A particle in a convex octagon

The vertices are A(4, 0), B(6, 0), C(7, 4), D(5, 6), E(3, 6), F(1, 4), G(0, 2) and H(1, 1). Bound the lowest eigenvalue λ of the continuum −∇² with hard walls.

Bounds are rounded outwards (lower ones down, upper ones up), and mean energies are rounded up. Gaps and errors come from the printed bounds.

Each side has a linear function d that vanishes on it, and a point's distance from it is d/|∇d|.

side | function | length | value at (4, 3) | length/distance
AB | d₁ = y | 2 | 3 | 2/3
BC | d₂ = y + 24 − 4x | √17 | 11 | 17/11
CD | d₃ = 11 − x − y | 2√2 | 4 | 1
DE | d₄ = 6 − y | 2 | 3 | 2/3
EF | d₅ = x + 3 − y | 2√2 | 4 | 1
FG | d₆ = 2x + 2 − y | √5 | 7 | 5/7
GH | d₇ = x + y − 2 | √2 | 5 | 2/5
HA | d₈ = x + 3y − 4 | √10 | 9 | 10/9

The area is S = 30, the perimeter P = 20.593, and the last column adds up to Q = 7.1042. As 4d₂ + 13d₅ + 3d₈ = 123, the inradius is R ≤ 123/(4√17 + 13√2 + 3√10) ≤ 2.773. With j = 2.4048255… the first zero of J₀, the classical inequalities for convex regions give:

name | inequality | bound
Hersch | λ ≥ (π/2R)² | 0.3208
Makai | λ ≥ (πP/4S)² | 0.2906
Faber–Krahn | λ ≥ πj²/S | 0.6056
Pólya–Szegő | λ ≤ j²Q/2S | 0.6848
Pólya | λ ≤ (πP/2S)² | 1.163

Next, |∇ψ|² = (1/10)(∂xψ + 3∂yψ)² + (1/10)(3∂xψ − ∂yψ)². The longest chords in these directions are (19/10)×(1, 3) (between D and (31/10, 3/10)) and 2×(3, −1) (between G and B). On a chord t×v, the squared derivative along v costs at least π²/t², so λ ≥ π²(10/361 + 1/40) ≥ 0.5201.

Barta's bound is the infimum of −∇²φ/φ for a positive φ. With φ = d₁^0.7 d₂^0.8 d₃^0.4 d₄^0.7 d₅^0.3 d₆^0.7 d₇^0.6 d₈^0.2 that ratio is

0.21/d₁² + 2.72/d₂² + 0.48/d₃² + 0.21/d₄² + 0.42/d₅² + 1.05/d₆² + 0.48/d₇² + 1.6/d₈² − 1.12/(d₁d₂) + 0.56/(d₁d₃) + 0.98/(d₁d₄) + 0.42/(d₁d₅) + 0.98/(d₁d₆) − 0.84/(d₁d₇) − 0.84/(d₁d₈) − 1.92/(d₂d₃) + 1.12/(d₂d₄) + 2.4/(d₂d₅) + 10.08/(d₂d₆) + 2.88/(d₂d₇) + 0.32/(d₂d₈) − 0.56/(d₃d₄) + 0.56/(d₃d₆) + 0.96/(d₃d₇) + 0.64/(d₃d₈) − 0.42/(d₄d₅) − 0.98/(d₄d₆) + 0.84/(d₄d₇) + 0.84/(d₄d₈) − 1.26/(d₅d₆) + 0.24/(d₅d₈) − 0.84/(d₆d₇) + 0.28/(d₆d₈) − 0.96/(d₇d₈).

Exact Bernstein coefficients on 16 triangles show it to be at least 0.486. At (3.3, 3.1), where d = (3.1, 13.9, 4.6, 2.9, 3.2, 5.5, 4.4, 8.6), it is 0.4876. This bound is below Faber–Krahn's.

Crouzeix–Raviart elements prove λ₂ ≥ 1.51, so Temple's bound is mean − variance/(1.51 − mean). The trial states are d₁d₂d₃d₄d₅d₆d₇d₈ times a polynomial. The mean energy and variance below belong to the polynomial that is best for Temple, and Rayleigh's upper bound has its own.

degree | terms | mean | variance | Temple | Rayleigh | gap/Rayleigh | time
0 | 1 | 0.7759 | 0.3219 | 0.3374 | 0.7759 | 57% | 7 ms
1 | 3 | 0.7651 | 0.31186 | 0.3464 | 0.7250 | 52% | 8 ms
2 | 6 | 0.75982 | 0.293113 | 0.3690 | 0.6727 | 45% | 10 ms
4 | 15 | 0.77351 | 0.25314 | 0.4297 | 0.6474 | 34% | 20 ms
6 | 28 | 0.7701 | 0.2199 | 0.4728 | 0.6396 | 26% | 30 ms
8 | 45 | 0.7633 | 0.190 | 0.5088 | 0.6371 | 20% | 40 ms

Lehmann–Goerisch with 1071 quintic finite-element functions gives 0.6350151 ≤ λ ≤ 0.6350161. Measured from the latter, Temple's error at degree 8 is about 61 times Rayleigh's. At F, with 161.6°, ψ grows as r^1.11, but these polynomials as r².